TM gap above band 7 of a hexagonal photonic crystal of round rods, with plane group p6mm

Light in the plane of an infinite crystal obeys −∇²E = (2πν)² εE, for the field perpendicular to the plane, where ν is 1 over the vacuum wavelength. The cell is spanned by two unit vectors 120° apart. With centres in fractional coordinates, ε = 16 in discs of radius 0.18 centred at (1/3, 2/3) and (2/3, 1/3); and ε = 1 elsewhere. Bound max ν₇(k) and min ν₈(k) over the Brillouin zone.

Bounds, including that on |k|, are rounded outwards (lower ones down, upper ones up). So are the percentages that bound gap/midgap, which come from the printed bounds on ν.

Wave vectors are listed in the reciprocal basis, so exp(2πi G·r) is periodic for integers G = (h, j), and |G|² = (4/3)[h² + hj + j²]. The discs fill f = 2×π×0.18²/(√3/2) ≈ 0.23507 of the cell. So ε has mean 4.526 and Fourier coefficients 15 × f F S, where F = 2J₁(x)/x at x = 2π|G| × radius, and S is the mean of exp(−2πi G·r) over the centres. These are the first few, with each entry calculated from unrounded values:

G | G² | x | F | S | coefficient
(1, 0) | 4/3 | 1.31 | 0.801 | −0.5 | −1.413
(1, 1) | 4 | 2.26 | 0.483 | 1 | 1.704
(2, 0) | 16/3 | 2.61 | 0.358 | −0.5 | −0.631
(2, 1) | 28/3 | 3.46 | 0.090 | −0.5 | −0.159
(3, 0) | 12 | 3.92 | −0.017 | 1 | −0.062
(2, 2) | 16 | 4.52 | −0.105 | 1 | −0.370
(3, 1) | 52/3 | 4.71 | −0.119 | −0.5 | 0.210

Write [g] for a function's matrix in the kept plane waves. Ritz's method, with [ε], gives upper bounds. By Cauchy–Schwarz, multiplication by a positive g is at least the operator that is [1/g]⁻¹ on those waves and 0 on the rest. Apply that to g = c − ε, with a constant c > 16. The omitted waves then decouple and see ε = c. So replacing [ε] by c − [1/g]⁻¹ gives lower bounds, so long as each omitted wave has |k + G|² ≥ cν².

Symmetry and time reversal leave 1/12 of the zone, a triangle with corners Γ = (0, 0), M = (1/2, 0) and K = (1/3, 1/3). There |k| ≤ 0.6667, so c = (least omitted |G| − 0.6667)²/0.88², rounded down, serves up to ν = 0.88. Where a coarse search puts the edges:

waves | next G² | c | ν₇ at M | ν₈ at (1/6, 1/6) | time
13 | 16/3 | 3.48 | ≤ 0.898, no lower bound | ≤ 1.099, no lower bound | 4 ms
43 | 52/3 | 15.7 | ≤ 0.804, no lower bound | ≤ 0.863, no lower bound | 5 ms
121 | 48 | 50.6 | [0.763, 0.774] | [0.793, 0.808] | 31 ms
349 | 388/3 | 148 | [0.7697, 0.7714] | [0.8021, 0.8042] | 0.3 s

With 349 waves, the symmetry points and corners have:

k | vacuum ν² | ν₇ | ν₈
Γ | 0, 4/3 (×6), 4 (×6) | [0.709, 0.711] | [0.822, 0.825]
M | 1/3 (×2), 1 (×2), 7/3 (×4) | [0.769, 0.772] | [0.809, 0.812]
K | 4/9 (×3), 16/9 (×3), 28/9 (×6) | [0.758, 0.761] | [0.820, 0.823]

The quadratic form is convex in k. So on a triangle, the top Ritz value in the centre's seven lowest states is greatest at a corner, and bounds ν₇ from above. Five triangles give ν₇ ≤ 0.7846:

corners | its ν there
Γ, (1/4, 0), (1/6, 1/6) | 0.7161, 0.7536, 0.7656
(1/6, 1/6), (1/3, 1/12), K | 0.7770, 0.7743, 0.7759
(1/4, 0), (1/3, 1/12), (1/6, 1/6) | 0.7555, 0.7779, 0.7607
(1/4, 0), M, (1/3, 1/12) | 0.7716, 0.7846, 0.7709
(1/3, 1/12), M, K | 0.7755, 0.7822, 0.7739

For ν₈, take the lower-bound form, replace it by its tangent in k at the centre, and add a large penalty, of rank seven, on its own seven lowest states there. The least eigenvalue is then at most ν₈², and concave in k, so it's least at a corner. Five triangles give ν₈ ≥ 0.7933:

corners | its ν there
Γ, (1/4, 0), (1/6, 1/6) | 0.8147, 0.8009, 0.7933
(1/6, 1/6), (1/3, 1/12), (1/4, 1/4) | 0.7937, 0.8072, 0.8121
(1/4, 0), M, (1/6, 1/6) | 0.7944, 0.7972, 0.7961
(1/4, 1/4), (1/3, 1/12), K | 0.8157, 0.8000, 0.8154
(1/3, 1/12), M, K | 0.8037, 0.8003, 0.8110

Now bisect the worst cell repeatedly, each half keeping its parent's bound if that is better.

triangles | max ν₇ ≤ | min ν₈ ≥ | gap/midgap ≥ | time
1 + 1 | 0.8112 | 0.7184 | not proved | 0.1 s
5 + 5 | 0.7846 | 0.7933 | 1.1% | 0.6 s
20 + 20 | 0.7737 | 0.8003 | 3.3% | 2.5 s
80 + 80 | 0.7715 | 0.8020 | 3.8% | 10 s

So 0.7715 < ν < 0.8020 has no TM mode. Conversely ν₇ ≥ 0.7697 at M and ν₈ ≤ 0.8042 at (1/6, 1/6), which encloses both edges and limits the ratio to 4.4%. Before rounding, the cutoff's uncertainty in those two levels makes up 95% of the enclosures' combined width. Those two Ritz states hold 69% and 88% of their electric energy where ε = 16.

With 151 waves and other sizes:

radius | max ν₇ | min ν₈
0.15 | [0.831, 0.838] | [0.928, 0.946]
0.17 | [0.791, 0.802] | [0.833, 0.855]
0.19 | [0.730, 0.743] | [0.751, 0.768]
0.21 | [0.679, 0.689] | [0.681, 0.695]